Weighted clusters for the transverse-field Ising ferromagnet on the square-kagome lattice with centred squares, J = (−1, −1, −0.2), h = 2.5

Spins 1/2 with Pauli matrices X, Y, Z sit on the infinite square-kagome lattice with centred squares. Its 2D cell has seven sites (A1 to A4, B1, B2, C), and B1(0,−1) is B1 shifted by (0,−1) cells. Each cell's 16 bonds form three symmetry classes:
class 1, J₁ = −1: A1–B1, A1–B2, A2–B1(0,−1), A2–B2(1,0), A3–B1(0,−1), A3–B2, A4–B1, A4–B2(1,0) (making a connected net)
class 2, J₂ = −1: A1–A3, A1–A4, A2–A3, A2–A4 (making squares)
class 3, J₃ = −0.2: A1–C, A2–C, A3–C, A4–C (spokes, making four-arm stars)
H = Σ J ZᵢZⱼ − h Σ Xᵢ counts each bond once, with h = 2.5. Bound the ground-state energy per site, e.

Bounds are rounded outwards (lower ones down, upper ones up). Unless stated otherwise, gaps and percentages come from the printed numbers.

Let z₁, z₂, z₃ be the means of ⟨ZZ⟩ over each class and x(A), x(B), x(C) those of ⟨X⟩ over each letter's sites. Then e = −(8/7)z₁ − (4/7)z₂ − (4/35)z₃ − (10/7)x(A) − (5/7)x(B) − (5/14)x(C). A site's X term anticommutes with its half of its bonds, of norm 2.1 at an A site, 2 at a B site and 0.4 at a C site. Their squares add, so e ≥ −(4/7)√(2.5² + 2.1²) − (2/7)√(2.5² + 2²) − (1/7)√(2.5² + 0.4²) ≥ −3.1422.

Any state bounds e from above. These repeat a unit along the given cell vectors, perhaps with commuting or disjoint gates on top, so that interval arithmetic can evaluate them on the infinite lattice.
optimized unit | repeated by | e ≤
seven unentangled spins | (1,0) (0,1) | −2.7521
seven spins with 16 commuting gates exp(−iθSᶻSᶻ), one a bond, in local axes | (1,0) (0,1) | −2.7758
one 14-site cluster | (1,1) (1,−1) | −2.7714
one 15-site and one 13-site cluster joined by five 4-site gates | (2,0) (1,−2) | −2.7794

For Anderson's cluster bound, spread one cell's total couplings, −8 for z₁, −4 for z₂, −0.8 for z₃, −10 for x(A), −5 for x(B) and −2.5 for x(C), over the matching terms in a cluster, to make an operator W. Averaged over its symmetry copies, ⟨W⟩ = 7e in the ground state, so e ≥ λ/7 for its lowest eigenvalue λ. The weights can be tuned, and other terms added with weights that cancel over equivalent places, since neither changes that average. These are five of 38 clusters tried with tuned weights, each the best trade-off of bound and simplicity in its size range, except IV, picked as a weaker contrast:
I, A1 with its five neighbours: A1, C, A3, A4, B1, B2
II, A1 with its five neighbours and two further sites: A1, C, A3, A4, B1, B2, A3(0,1), A4(−1,0)
III, a triangle with its five neighbours and three further sites: A1, A4, C, B1, A2, A3, B1(0,−1), B2, B2(1,0), A2(0,1), A3(0,1)
IV, B1 with its four neighbours and six further sites: B1, A1, A4, A2(0,1), A3(0,1), C, C(0,1), A2, A3, A1(0,1), A4(0,1)
V, A1 with its five neighbours and seven further sites: A1, C, A2, A3, A4, B1, B2, B1(0,−1), B2(1,0), A3(0,1), A4(−1,0), A2(−1,0), A2(0,1)

The table has certified lower bounds on e, with the number of free weights in brackets. The gap is from a row's best bound to the best trial state's energy, relative to that energy's magnitude, 2.7794.
cluster | sites | bonds by class | equal weights | tuned weights | added pair terms | added three-site terms | gap | seconds
I | 6 | 4+2+3 | −2.8990 | −2.8579 (3) | −2.8577 (7) | −2.8577 (18) | 2.8% | 0.2
II | 8 | 6+2+3 | −2.9291 | −2.8285 (5) | −2.8232 (11) | −2.8232 (26) | 1.6% | 0.5
III | 11 | 10+5+4 | −2.8515 | −2.8026 (12) | −2.7990 (49) | not run | 0.71% | 5
IV | 11 | 4+8+8 | −2.8821 | −2.8165 (4) | −2.8112 (10) | −2.8110 (33) | 1.1% | 5
V | 13 | 12+6+4 | −2.8579 | −2.7958 (14) | not run | not run | 0.59% | 14
On V, tuned weights close 79% of the gap from −2.8579.

Number the sites of III from 1 to 11. Each row's terms share its weight evenly.
for | terms | equal weight | mean in a ground state of that W | tuned weight
z₁ | 1–4, 2–4 | −1.6 | 0.576 | −3.4
z₁ | 1–8, 2–9 | −1.6 | 0.532 | −1.8
z₁ | 4–10, 4–11 | −1.6 | 0.435 | −1.8
z₁ | 5–7, 6–7 | −1.6 | 0.526 | −0.5
z₁ | 5–9, 6–8 | −1.6 | 0.528 | −0.5
z₂ | 1–2 | −0.8 | 0.586 | −1.4
z₂ | 1–6, 2–5 | −1.6 | 0.580 | −2.2
z₂ | 5–6 | −0.8 | 0.575 | −0.5
z₂ | 10–11 | −0.8 | 0.370 | 0.1
z₃ | 1–3, 2–3 | −0.4 | 0.186 | −0.5
z₃ | 3–5, 3–6 | −0.4 | 0.185 | −0.3
x(A) | 1, 2 | −10/3 | 0.659 | −6.7
x(A) | 5, 6 | −10/3 | 0.669 | −2.7
x(A) | 10, 11 | −10/3 | 0.869 | −0.6
x(B) | 4 | −1.25 | 0.663 | −3.5
x(B) | 7 | −1.25 | 0.780 | −0.3
x(B) | 8, 9 | −2.5 | 0.778 | −1.2
x(C) | 3 | −2.5 | 0.973 | −2.5
Equal weights let x(A) be 0.659 on site 1 but 0.869 on the equivalent site 10. Tuning gives these two terms the weights −3.4 and −0.30, and both means become 0.723 in a mixture of the tuned W's lowest states. With these rounded weights, interval Cholesky factorization proves W ≥ −19.6219, so e ≥ −2.8032. The table's −2.8026 comes from a separate certificate, with the weights tuned to seven decimals.

That optimum still tells apart operators that the lattice makes equivalent. Added terms equalize the sets (a), (b) and (c) in turn, each the best of up to four tried, using five of the 37 further free weights.
set | added terms | mean just before its turn | weight
(a) | Y₁Y₂ | −0.115 | 0.05
(a) | Y₁Y₆, Y₂Y₅ | −0.118 | −0.74
(a) | Y₅Y₆ | −0.108 | 0.33
(a) | Y₁₀Y₁₁ | −0.082 | 0.36
(b) | Z₄Z₈, Z₄Z₉ | 0.456 | −0.33
(b) | Z₇Z₈, Z₇Z₉ | 0.494 | 0.33
(c) | Z₄Z₇ | 0.442 | −0.19
(c) | Z₈Z₉ | 0.493 | 0.19
The 18 earlier weights are now −3.86, −1.3, −2.47, −0.36, −0.01, −1.44, −3.38, 0.16, 0.66, −0.55, −0.25, −7.41, −2.09, −0.5, −4.73, 0, −0.27, −2.5. With this rounding, W ≥ −19.5985, so e ≥ −2.7998, a gain of 0.0034. With unrounded weights, the three steps bring 39%, 32% and 29% of the gain. The table's −2.7990 comes from a separate certificate, with all 49 free weights tuned to seven decimals.

The best lower bound is the table's entry for V with tuned weights, whose certificate isn't printed. So −2.7958 ≤ e ≤ −2.7794, which is 0.0273 to 0.0437 below the unentangled state's −2.7521. Quantum Monte Carlo on 1008 sites at temperature 1/10 gives an uncertified −2.7801 ± 0.0006, 96% of the way from the lower bound to the upper.
uncertified mean | optimum of cluster V | best trial state | difference × coefficient in e
z₁ | 0.5164 | 0.5593 | −0.0490
z₂ | 0.5174 | 0.5664 | −0.0280
z₃ | 0.1659 | 0.1810 | −0.0017
x(A) | 0.7182 | 0.6743 | 0.0627
x(B) | 0.7226 | 0.6789 | 0.0312
x(C) | 0.9765 | 0.9734 | 0.0011
The last column adds up to 0.0163, which differs from cluster V's gap of 0.0164 owing to rounding.

Retuning cluster III, without added terms, at other values of h gives these bounds, beside some of its uncertified means:
h | e ≥ | x(A) | x(B) | x(C)
1 | −2.0030 | 0.25 | 0.25 | 0.79
1.5 | −2.1986 | 0.38 | 0.39 | 0.90
2 | −2.4617 | 0.54 | 0.55 | 0.95
3 | −3.2144 | 0.85 | 0.86 | 0.99
3.5 | −3.6661 | 0.91 | 0.92 | 0.99
4.5 | −4.6164 | 0.96 | 0.96 | 1.00
Used as a trial state at another h, the original ground state has energy e + (−(4/7)x(A) − (2/7)x(B) − (1/7)x(C))(h − 2.5), which can't be below that row's bound. Since e ≤ −2.7794, h = 3 gives (4/7)x(A) + (2/7)x(B) + (1/7)x(C) ≤ (−3.2144 + 2.7794)/(−0.5) ≤ 0.870 and h = 2 gives (4/7)x(A) + (2/7)x(B) + (1/7)x(C) ≥ (−2.4617 + 2.7794)/0.5 ≥ 0.635.